Where Temple's bound loses for ¹A₁, ³B₂ and ¹B₂ in C₃¹⁶⁺ (isosceles triangle with apex angle 90°, R = 0.3 bohr)

Two electrons move in the continuum around fixed nuclei: C(1) and C(3) are each a distance R from C(2), at an angle of 90°, where R = 0.3. In atomic units Ĥ = h₁ + h₂ + 1/r₁₂, with h = −∇²/2 − 6/r_C(1) − 6/r_C(2) − 6/r_C(3). Energies omit the nuclear repulsion, 2·36/0.3 + 36/0.4243 ≈ 324.85. The point group is C2v, with C(1) at (0, 0.21, −0.07), C(2) at (0, 0, 0.14) and C(3) at (0, −0.21, −0.07). In each of the sectors ¹A₁ (totally symmetric), ³B₂ (transforming like y) and ¹B₂, the levels are E₀ ≤ E₁ ≤ …, with each multiplet counted once. How is a trial function's residual spread over kinetic energy, and what does weighting it gain?

Bounds are rounded outwards (lower ones and ρ down, upper ones up), and gaps and percentages come from the printed numbers. Gaps, w and w·m are rounded up, and shares of ‖r‖² down.

Certified lower bounds on the levels of h include −61.783 (1a₁), −42.802 (1b₂), −36.459 (2a₁), −24.031 (3a₁) and −19.104 (2b₂). Their sums bound the levels of Ĥ, as the repulsion is positive. Bazley's projection, 1/r₁₂ ≥ (Q r₁₂ Q)⁻¹ with Q spanned by the pairs of 38 orbitals, restores part of it:

sector | some low configurations without repulsion | Bazley's E₀ ≥ | Bazley's E₁ ≥
¹A₁ | (1a₁)² −123.566, 1a₁ 2a₁ −98.242, 1a₁ 3a₁ −85.814 | −119.692 | −94.664
³B₂ | 1a₁ 1b₂ −104.585, 1a₁ 2b₂ −80.887, 1b₂ 2a₁ −79.261 | −102.059 | −79.042
¹B₂ | 1a₁ 1b₂ −104.585, 1a₁ 2b₂ −80.887, 1b₂ 2a₁ −79.261 | −100.808 | −79.022

For a normalized ψ of K symmetrized correlated Gaussians, λ = ⟨Ĥ⟩ is an upper bound and r = (Ĥ − λ)ψ is the residual. If λ < ρ ≤ E₁, then (Ĥ − E₀)(Ĥ − ρ) ≥ 0, which gives Temple's E₀ ≥ λ − ‖r‖²/(ρ − λ). Even with half its kinetic energy, h is certified to stay above −82. So with T the electrons' kinetic energy and any s > 0, Ĥ + c ≥ (T + s)/2 for c = 164 + s/2. Dividing the product by Ĥ + c discounts the residual's short wavelengths, and gives the weighted bound E₀ ≥ λ − μ(ρ + c)/(ρ − λ) for a certified μ ≥ 2⟨r|(T + s)⁻¹|r⟩. Both norms are rounded up far enough to cover the rounding of λ.

Both norms come from m(t) = ⟨r|exp(−tT)|r⟩, in which kinetic energies above about 1/t are damped: ‖r‖² = m(0), and μ must be at least 2∫exp(−st)m(t)dt over t > 0. That integrand is convex, so trapezoids overestimate it, and any μ ≥ Σ w·m will do. The weight w is exp(−st) times the lengths of the intervals beside t, with 2/s for the unbounded one. Each sector's first table has m for several bases, and that sum for the largest, all rounded up. Its second compares some smaller bases' gaps with their error, estimated by the height δ of their λ above the best one.

¹A₁ has ρ = −94.67, s = 20 and c = 174:

t | m, K = 16 | m, K = 64 | m, K = 256 | w | w·m
0 | 355 | 59.4 | 10.5 | 2.00×10⁻⁷ | 2.10×10⁻⁶
2×10⁻⁷ | not computed | not computed | 0.535 | 1.00×10⁻⁶ | 5.35×10⁻⁷
1×10⁻⁶ | not computed | 15.3 | 0.165 | 4.80×10⁻⁶ | 7.92×10⁻⁷
5×10⁻⁶ | not computed | 4.89 | 0.0492 | 1.90×10⁻⁵ | 9.35×10⁻⁷
2×10⁻⁵ | 143 | 2.02 | 0.0215 | 9.50×10⁻⁵ | 2.05×10⁻⁶
0.0001 | 50.8 | 0.540 | 0.00759 | 0.000480 | 3.65×10⁻⁶
0.0005 | 13.2 | 0.154 | 0.00228 | 0.00189 | 4.31×10⁻⁶
0.002 | 3.53 | 0.0457 | 0.000596 | 0.00913 | 5.45×10⁻⁶
0.01 | 0.423 | 0.00520 | 6.55×10⁻⁵ | 0.0393 | 2.58×10⁻⁶
0.05 | 0.0334 | 0.000340 | 3.42×10⁻⁶ | 0.0516 | 1.77×10⁻⁷

The sum is at most 2.26×10⁻⁵. With μ = 2.26×10⁻⁵ and λ = −119.4035899 the gap is 2.26×10⁻⁵·79.33/24.7335899 ≤ 0.0000725, against Temple's 10.5/24.7335899 ≤ 0.425. So E₀ ∈ [−119.4036624, −119.4035899].

K | λ | δ | ‖r‖² | μ | Temple gap/δ | weighted gap/δ
4 | −118.769 | 0.635 | 846 | 1.45 | 55 | 7.5
8 | −119.168 | 0.236 | 496 | 0.508 | 86 | 7.0
16 | −119.357 | 0.0466 | 355 | 0.121 | 309 | 8.3
32 | −119.3975 | 0.00609 | 123 | 0.0173 | 817 | 9.1
64 | −119.40302 | 0.000570 | 59.4 | 0.00161 | 4213 | 9.1

³B₂ has ρ = −79.05, s = 50 and c = 189:

t | m, K = 16 | m, K = 64 | m, K = 256 | w | w·m
0 | 287 | 53.1 | 9.59 | 2.00×10⁻⁷ | 1.92×10⁻⁶
2×10⁻⁷ | not computed | not computed | 0.393 | 1.00×10⁻⁶ | 3.93×10⁻⁷
1×10⁻⁶ | not computed | not computed | 0.131 | 4.80×10⁻⁶ | 6.29×10⁻⁷
5×10⁻⁶ | not computed | 4.53 | 0.0500 | 1.90×10⁻⁵ | 9.50×10⁻⁷
2×10⁻⁵ | 89.7 | 1.72 | 0.0218 | 9.50×10⁻⁵ | 2.08×10⁻⁶
0.0001 | 33.7 | 0.533 | 0.00887 | 0.000478 | 4.24×10⁻⁶
0.0005 | 11.6 | 0.194 | 0.00315 | 0.00186 | 5.86×10⁻⁶
0.002 | 3.18 | 0.0631 | 0.000851 | 0.00860 | 7.32×10⁻⁶
0.01 | 0.514 | 0.00736 | 8.31×10⁻⁵ | 0.0292 | 2.43×10⁻⁶

The sum is at most 2.59×10⁻⁵. With μ = 2.59×10⁻⁵ and λ = −101.982066 the gap is 2.59×10⁻⁵·109.95/22.932066 ≤ 0.000125, against Temple's 9.59/22.932066 ≤ 0.419. So E₀ ∈ [−101.982191, −101.982066].

K | λ | δ | ‖r‖² | μ | Temple gap/δ | weighted gap/δ
4 | −101.262 | 0.720 | 808 | 1.32 | 51 | 9.1
8 | −101.725 | 0.257 | 584 | 0.506 | 100 | 9.5
16 | −101.940 | 0.0421 | 287 | 0.0944 | 298 | 11
32 | −101.9763 | 0.00577 | 142 | 0.0139 | 1073 | 12
64 | −101.98137 | 0.000696 | 53.1 | 0.00189 | 3327 | 13

¹B₂ has ρ = −79.03, s = 50 and c = 189:

t | m, K = 16 | m, K = 64 | m, K = 256 | w | w·m
0 | 377 | 58.7 | 11.8 | 2.00×10⁻⁷ | 2.36×10⁻⁶
2×10⁻⁷ | not computed | not computed | 0.647 | 1.00×10⁻⁶ | 6.47×10⁻⁷
1×10⁻⁶ | not computed | not computed | 0.200 | 4.80×10⁻⁶ | 9.60×10⁻⁷
5×10⁻⁶ | not computed | 4.71 | 0.0721 | 1.90×10⁻⁵ | 1.37×10⁻⁶
2×10⁻⁵ | 156 | 1.87 | 0.0316 | 9.50×10⁻⁵ | 3.01×10⁻⁶
0.0001 | 54.0 | 0.663 | 0.0116 | 0.000478 | 5.55×10⁻⁶
0.0005 | 15.7 | 0.236 | 0.00390 | 0.00186 | 7.26×10⁻⁶
0.002 | 4.47 | 0.0747 | 0.00113 | 0.00860 | 9.72×10⁻⁶
0.01 | 0.548 | 0.00865 | 0.000120 | 0.0292 | 3.51×10⁻⁶

The sum is at most 3.44×10⁻⁵. With μ = 3.44×10⁻⁵ and λ = −100.455538 the gap is 3.44×10⁻⁵·109.97/21.425538 ≤ 0.000177, against Temple's 11.8/21.425538 ≤ 0.551. So E₀ ∈ [−100.455715, −100.455538].

K | λ | δ | ‖r‖² | μ | Temple gap/δ | weighted gap/δ
2 | −97.985 | 2.47 | 1110 | 3.99 | 24 | 9.4
4 | −99.692 | 0.764 | 807 | 1.38 | 51 | 9.6
8 | −100.164 | 0.292 | 483 | 0.537 | 78 | 9.6
16 | −100.398 | 0.0575 | 377 | 0.133 | 307 | 12
32 | −100.4481 | 0.00744 | 150 | 0.0172 | 941 | 12

At most 2.72 m(t) of ‖r‖² can lie at kinetic energies T < 1/t, so the rest lies higher. That share is shown for the largest basis, using a lower bound on its ‖r‖². The table also gives the factors by which the error and the two norms fall as K grows, and the enclosure's width relative to the ionization energy (the ion's ground energy, from a separate trial function, less this level's upper bound: −61.759 + 119.403 = 57.644 for ¹A₁, −61.759 + 101.982 = 40.223 for ³B₂, −61.759 + 100.455 = 38.696 for ¹B₂).

sector | share of ‖r‖² | K | δ falls by | μ by | ‖r‖² by | width | seconds for the largest basis
¹A₁ | 1 − 2.72·0.535/10.4 ≥ 86% at T > 5000000 | 16 → 64 | 82 | 75 | 6.0 | 0.00013% | 77
³B₂ | 1 − 2.72·0.393/9.58 ≥ 88% at T > 5000000 | 16 → 64 | 60 | 50 | 5.4 | 0.00031% | 81
¹B₂ | 1 − 2.72·0.647/11.7 ≥ 84% at T > 5000000 | 8 → 32 | 39 | 31 | 3.2 | 0.00046% | 80